BH₂⁶⁺ as an obtuse triangle: a two-sided bound from Temple's inequality, with the next level bounded by Sturmians

An electron moves around these fixed nuclei, with positions (x, y, z) in bohr:
  1: charge 5 at (−0.004, 0.001, 0)
  2: charge 1 at (0.207, 0.454, 0)
  3: charge 1 at (0.26, −0.565, 0)
E is the ground-state energy. In atomic units, without the constant repulsion between the nuclei, H = −∇²/2 + V, where V is the sum over the nuclei of −(charge)/(distance from the nucleus). Write Δ for ∇².
A variational calculation with many Gaussians gives E ≈ −16.082 (computed). It guides the search, but the proof does not rely on it. The task is to bound E from both sides, without a basis set. Proved bounds are rounded outwards at each step, and the window comes from the printed bounds.

Let E₁ be the next level among states that are even in z, as the lowest one is. On these states (H − E)(H − E₁) ≥ 0, as no level lies between. For a trial state with mean ⟨H⟩ < E₁ and variance σ² = ⟨H²⟩ − ⟨H⟩², that gives
  ⟨H⟩ − σ²/(E₁ − ⟨H⟩) ≤ E ≤ ⟨H⟩ (Temple's inequality).
E₁ may be replaced by a proved lower bound that is still above ⟨H⟩, but not by a variational estimate, which is too high. So first bound E₁ from below.

Let T = (k² − ∇²)/2. By the Birman–Schwinger principle, H has as many levels below −k²/2 as −kT⁻¹V has eigenvalues above k. For one nucleus of charge Z, that operator's eigenvalues are Z/n, and its eigenfunctions are the Sturmians of shell n, which are hydrogen-like orbitals that all have the exponent k. Keep the shells n ≤ N on each nucleus, and raise its other eigenvalues to Z/(N + 1). In the inner product ⟨f|T|g⟩, that gives
  −kT⁻¹V ≤ C + F,
where the number C is the sum of Z/(N + 1) over the nuclei, and F is the sum of Z(1/n − 1/(N + 1)) times the projection on each shell that is kept. F has finite rank, so its eigenvalues are those of a small matrix of the Sturmians' overlaps. These are polynomials times exponentials, such as (1 + kR) exp(−kR) for two 1s Sturmians a distance R apart. If C plus F's second largest eigenvalue on these states is at most k, then E₁ ≥ −k²/2. Each step tries one more shell on each group of nuclei, up to N = 3, and keeps the best if it gains enough. Here are the smallest such k, rounded up, as shells are added, where N is listed for the groups of nuclei {1}, {2} and {3}:
  N | size of the matrix | C | k | F's two largest eigenvalues | −k²/2, rounded down
  1, 1, 1 | 3 | 3.500 | 3.97 | 2.650, 0.461 | −7.9
  2, 1, 1 | 6 | 2.667 | 3.79 | 3.500, 1.114 | −7.2 (kept)
  1, 2, 1 | 6 | 3.333 | 3.9 | 2.767, 0.560 | −7.7
  1, 1, 2 | 6 | 3.333 | 3.95 | 2.732, 0.609 | −7.9
One more step, not shown, raises the bound by less than 5% of its distance from the computed E, so it is not kept. At k = 3.79, the condition was verified in interval arithmetic, which proves E₁ ≥ −7.2.

Terms that are alike share a coefficient, and are written as sums:
  Σ is over all the nuclei
  Σ_A is over nucleus 1
  Σ_B is over nucleus 2
  Σ_K is over the pair (1, 2), 0.50 apart
  Σ_L is over the pair (1, 3), 0.62 apart
  Σ_M is over the pair (2, 3), 1.0 apart
Inside a sum, a is the electron's distance from the first nucleus and b from the second. So |∇a| = 1 and Δa = 2/a, and c = ∇a·∇b is the cosine of the angle between the directions to the two nuclei. Also r² = x² + y² + z².

Now take ψ = P, with P a combination of Slater-like functions, so that Hψ = VP − ΔP/2. The variance is the mean square of Hψ/ψ − ⟨H⟩, the deviation of the local energy. The tables of regions show where that is large, but do not steer the search. Each round scans a fixed list of functions, with exponents and constants sized from the variational calculation, skipping any that are nearly combinations of those in use. Of the candidates that do not raise ⟨H⟩ too far, it keeps the one that gives the least σ². The others shown are sampled afterwards, favouring a low σ² or ⟨H⟩ but leaving out near-ties with the one kept. These rounds are only computed, and the last state is then treated rigorously.

Using the computed E, draw an exponent at random near 0.9√(−2E), and round it. Start with equal orbitals on all the nuclei, P = Σ(exp(−5.1a)).
Then ⟨H⟩ ≈ −10.4 and σ² ≈ 240. Temple's correction is about 240/3.2 ≈ 75.

Round 1. The variance comes from these regions:
  region | probability | share of σ² | mean deviation there
  within 0.2 of nucleus 1 | 11% | 7% | −11
  within 0.2 of nucleus 2 | 10% | 40% | 18
  within 0.2 of nucleus 3 | 9% | 44% | 22
  in between | 60% | 8% | −3
  over 0.5 from every nucleus | 10% | 1% | −4.0
Some of the candidates have these Laplacians:
  f = Σ_L(exp(−2.55a − 5.1b)), Δf = Σ_L((−5.1/a − 10.2/b + 6.5025(5 + 4c)) exp(−2.55a − 5.1b)).
  f = Σ_K(exp(−5.1a)/(1 + b)), Δf = Σ_K((−10.2/(a(1 + b)) + 26.01/(1 + b) − 2/(b(1 + b)²) + 10.2c/(1 + b)² + 2/(1 + b)³) exp(−5.1a)).
  f = Σ_L(exp(−5.1a)/(1 + b)), Δf = Σ_L((−10.2/(a(1 + b)) + 26.01/(1 + b) − 2/(b(1 + b)²) + 10.2c/(1 + b)² + 2/(1 + b)³) exp(−5.1a)).
  f = Σ_M(exp(−2.55a − 5.1b)), Δf = Σ_M((−5.1/a − 10.2/b + 6.5025(5 + 4c)) exp(−2.55a − 5.1b)).
  f = Σ_K((a² − b²) exp(−10a)), Δf = Σ_K((−60a + 20b²/a + 100a² − 100b² + 40bc) exp(−10a)).
With the coefficients that minimize σ² for each of the 90 candidates, the results include:
  function | its coefficient | ⟨H⟩ | σ²
  Σ_L(exp(−2.55a − 5.1b)) | −2.7 | −10.74 | 211
  Σ_K(exp(−5.1a)/(1 + b)) | 100 | −15.95 | 3.71
  Σ_L(exp(−5.1a)/(1 + b)) | 84 | −15.91 | 3.95
  Σ_M(exp(−2.55a − 5.1b)) | −5.9 | −10.68 | 223
  Σ_K((a² − b²) exp(−10a)) | −1.2 | −10.92 | 229
Keep Σ_K(exp(−5.1a)/(1 + b)). Rounded, P = Σ(exp(−5.1a)) + 100 Σ_K(exp(−5.1a)/(1 + b)).
Then ⟨H⟩ ≈ −15.95 and σ² ≈ 3.7. Temple's correction is about 3.7/8.8 ≈ 0.42.

Round 2. The variance comes from these regions:
  region | probability | share of σ² | mean deviation there
  within 0.2 of nucleus 1 | 35% | 44% | 0.7
  within 0.2 of nucleus 2 | 2% | 8% | 2.8
  within 0.2 of nucleus 3 | under 0.5% | 1% | −2.0
  in between | 57% | 45% | −0.4
  over 0.5 from every nucleus | 6% | 2% | −1.1
Some of the candidates have these Laplacians:
  f = Σ_K(b exp(−5.1a)), Δf = Σ_K((2/b − 10.2b/a + 26.01b − 10.2c) exp(−5.1a)).
  f = Σ_L((a − b)² exp(−2.55a − 2.55b)), Δf = Σ_L((4(a − b)/a − 5.1(a − b)²/a − 4(a − b)/b − 5.1(a − b)²/b + 4(1 − c) + 13.005(1 + c)(a − b)²) exp(−2.55a − 2.55b)).
With the coefficients that minimize σ² for each of the 89 candidates, the results include:
  function | its coefficient | ⟨H⟩ | σ²
  Σ_M(exp(−2.55a − 5.1b)) | 41 | −15.961 | 3.59
  Σ_L(exp(−5.1a)/(1 + b)) | 62 | −16.057 | 0.874
  Σ_K(b exp(−5.1a)) | 29 | −16.065 | 0.444
  Σ_L((a − b)² exp(−2.55a − 2.55b)) | −9.1 | −15.958 | 3.52
Keep Σ_K(b exp(−5.1a)). Rounded, P = Σ(exp(−5.1a)) + 80 Σ_K(exp(−5.1a)/(1 + b)) + 30 Σ_K(b exp(−5.1a)).
Then ⟨H⟩ ≈ −16.063 and σ² ≈ 0.45. Temple's correction is about 0.45/8.9 ≈ 0.051.

Round 3. The variance comes from these regions:
  region | probability | share of σ² | mean deviation there
  within 0.2 of nucleus 1 | 33% | 34% | 0.2
  within 0.2 of nucleus 2 | 1% | 3% | −0.5
  within 0.2 of nucleus 3 | under 0.5% | 4% | −1.0
  in between | 58% | 38% | −0.2
  over 0.5 from every nucleus | 8% | 21% | 0.9
Some of the candidates have these Laplacians:
  f = exp(−5.1√(0.05 + r²)), Δf = (26.01r²/(0.05 + r²) + 5.1r²/((0.05 + r²)√(0.05 + r²)) − 15.3/√(0.05 + r²)) exp(−5.1√(0.05 + r²)).
  f = Σ_M(b² exp(−5.1a)), Δf = Σ_M((6 − 10.2b²/a + 26.01b² − 20.4bc) exp(−5.1a)).
  f = Σ_L(exp(−4.08a − 1.02b)), Δf = Σ_L((−8.16/a − 2.04/b + 1.0404(17 + 8c)) exp(−4.08a − 1.02b)).
  f = Σ_K(exp(−2.55a − 2.55b)), Δf = Σ_K((−5.1/a − 5.1/b + 13.005(1 + c)) exp(−2.55a − 2.55b)).
With the coefficients that minimize σ² for each of the 88 candidates, the results include:
  function | its coefficient | ⟨H⟩ | σ²
  exp(−5.1√(0.05 + r²)) | 4.2 | −16.067 | 0.278
  Σ_M(b² exp(−5.1a)) | no gain (meaning under about 1%)
  Σ_L(exp(−4.08a − 1.02b)) | 16 | −16.073 | 0.174
  Σ_K(exp(−2.55a − 2.55b)) | 6.2 | −16.064 | 0.346
Keep Σ_L(exp(−4.08a − 1.02b)). Rounded, P = Σ(exp(−5.1a)) + 100 Σ_K(exp(−5.1a)/(1 + b)) + 28 Σ_K(b exp(−5.1a)) + 16 Σ_L(exp(−4.08a − 1.02b)).
Then ⟨H⟩ ≈ −16.072 and σ² ≈ 0.17. Temple's correction is about 0.17/8.9 ≈ 0.019.

Round 4. The variance comes from these regions:
  region | probability | share of σ² | mean deviation there
  within 0.2 of nucleus 1 | 32% | 18% | −0.07
  within 0.2 of nucleus 2 | 2% | 6% | −0.4
  within 0.2 of nucleus 3 | under 0.5% | 2% | −0.1
  in between | 58% | 39% | −0.04
  over 0.5 from every nucleus | 8% | 35% | 0.7
Some of the candidates have these Laplacians:
  f = Σ_B(exp(−5.1a)/(0.3 + a)), Δf = Σ_B((−10.2/(a(0.3 + a)) + 26.01/(0.3 + a) − 2/(a(0.3 + a)²) + 10.2/(0.3 + a)² + 2/(0.3 + a)³) exp(−5.1a)).
  f = Σ_K(exp(−5.1a − 2.55b)), Δf = Σ_K((−10.2/a − 5.1/b + 6.5025(5 + 4c)) exp(−5.1a − 2.55b)).
  f = Σ_A(a³ exp(−5.1a)), Δf = Σ_A((12a − 40.8a² + 26.01a³) exp(−5.1a)).
With the coefficients that minimize σ² for each of the 87 candidates, the results include:
  function | its coefficient | ⟨H⟩ | σ²
  Σ_B(exp(−5.1a)/(0.3 + a)) | no gain
  Σ_K(exp(−5.1a − 2.55b)) | −20 | −16.0766 | 0.122
  exp(−5.1√(0.05 + r²)) | no gain
  Σ_A(a³ exp(−5.1a)) | −14 | −16.0748 | 0.136
  Σ_K((a² − b²) exp(−10a)) | −4.5 | −16.0739 | 0.155
Keep Σ_K(exp(−5.1a − 2.55b)). Rounded, P = Σ(exp(−5.1a)) + 95 Σ_K(exp(−5.1a)/(1 + b)) + 13 Σ_K(b exp(−5.1a)) + 14 Σ_L(exp(−4.08a − 1.02b)) − 20 Σ_K(exp(−5.1a − 2.55b)).
Then ⟨H⟩ ≈ −16.077 and σ² ≈ 0.12. Temple's correction is about 0.12/8.9 ≈ 0.013.

Round 5. The variance comes from these regions:
  region | probability | share of σ² | mean deviation there
  within 0.2 of nucleus 1 | 33% | 27% | within ±0.005
  within 0.2 of nucleus 2 | 1% | 16% | −1.1
  within 0.2 of nucleus 3 | under 0.5% | 11% | 0.5
  in between | 58% | 24% | −0.04
  over 0.5 from every nucleus | 8% | 22% | 0.5
Some of the candidates have these Laplacians:
  f = Σ_K((b² − a²) exp(−15b)), Δf = Σ_K((30a²/b − 90b − 225a² + 60ac + 225b²) exp(−15b)).
  f = Σ_B(exp(−15a)), Δf = Σ_B((225 − 30/a) exp(−15a)).
  f = Σ_K(exp(−1.02a − 4.08b)), Δf = Σ_K((−2.04/a − 8.16/b + 1.0404(17 + 8c)) exp(−1.02a − 4.08b)).
  f = Σ_M(exp(−5.1a − 2.55b)), Δf = Σ_M((−10.2/a − 5.1/b + 6.5025(5 + 4c)) exp(−5.1a − 2.55b)).
  f = r² exp(−5.1√(0.05 + r²)), Δf = (6 + 26.01r⁴/(0.05 + r²) + 5.1r⁴/((0.05 + r²)√(0.05 + r²)) − 35.7r²/√(0.05 + r²)) exp(−5.1√(0.05 + r²)).
  f = Σ_M(exp(−4.08a − 1.02b)), Δf = Σ_M((−8.16/a − 2.04/b + 1.0404(17 + 8c)) exp(−4.08a − 1.02b)).
With the coefficients that minimize σ² for each of the 86 candidates, the results include:
  function | its coefficient | ⟨H⟩ | σ²
  Σ_K((b² − a²) exp(−15b)) | no gain
  Σ_B(exp(−15a)) | 0.085 | −16.0767 | 0.121
  Σ_K(exp(−1.02a − 4.08b)) | 3.0 | −16.0788 | 0.0753
  Σ_M(exp(−5.1a − 2.55b)) | 22 | −16.0793 | 0.0709
  r² exp(−5.1√(0.05 + r²)) | −7.1 | −16.0771 | 0.107
  Σ_M(exp(−4.08a − 1.02b)) | 4.7 | −16.0787 | 0.0772
Keep Σ_M(exp(−5.1a − 2.55b)). Rounded, P = Σ(exp(−5.1a)) + 160 Σ_K(exp(−5.1a)/(1 + b)) + 14 Σ_K(b exp(−5.1a)) + 20 Σ_L(exp(−4.08a − 1.02b)) − 50 Σ_K(exp(−5.1a − 2.55b)) + 20 Σ_M(exp(−5.1a − 2.55b)).
Then ⟨H⟩ ≈ −16.0793 and σ² ≈ 0.072. Temple's correction is about 0.072/8.9 ≈ 0.0081.
One more round finds a smaller σ², but it is below the search's preset floor on σ², so that state is not kept, and the search stops.

For the last state kept, integration with interval arithmetic on boxes, with separate bounds at the nuclei and far away, gives −16.07995 ≤ ⟨H⟩ ≤ −16.07860 and σ² ≤ 0.0728. Temple's correction is at most 0.0728/8.87 ≤ 0.00821, which proves −16.08816 ≤ E ≤ −16.07860, a window of 0.0096.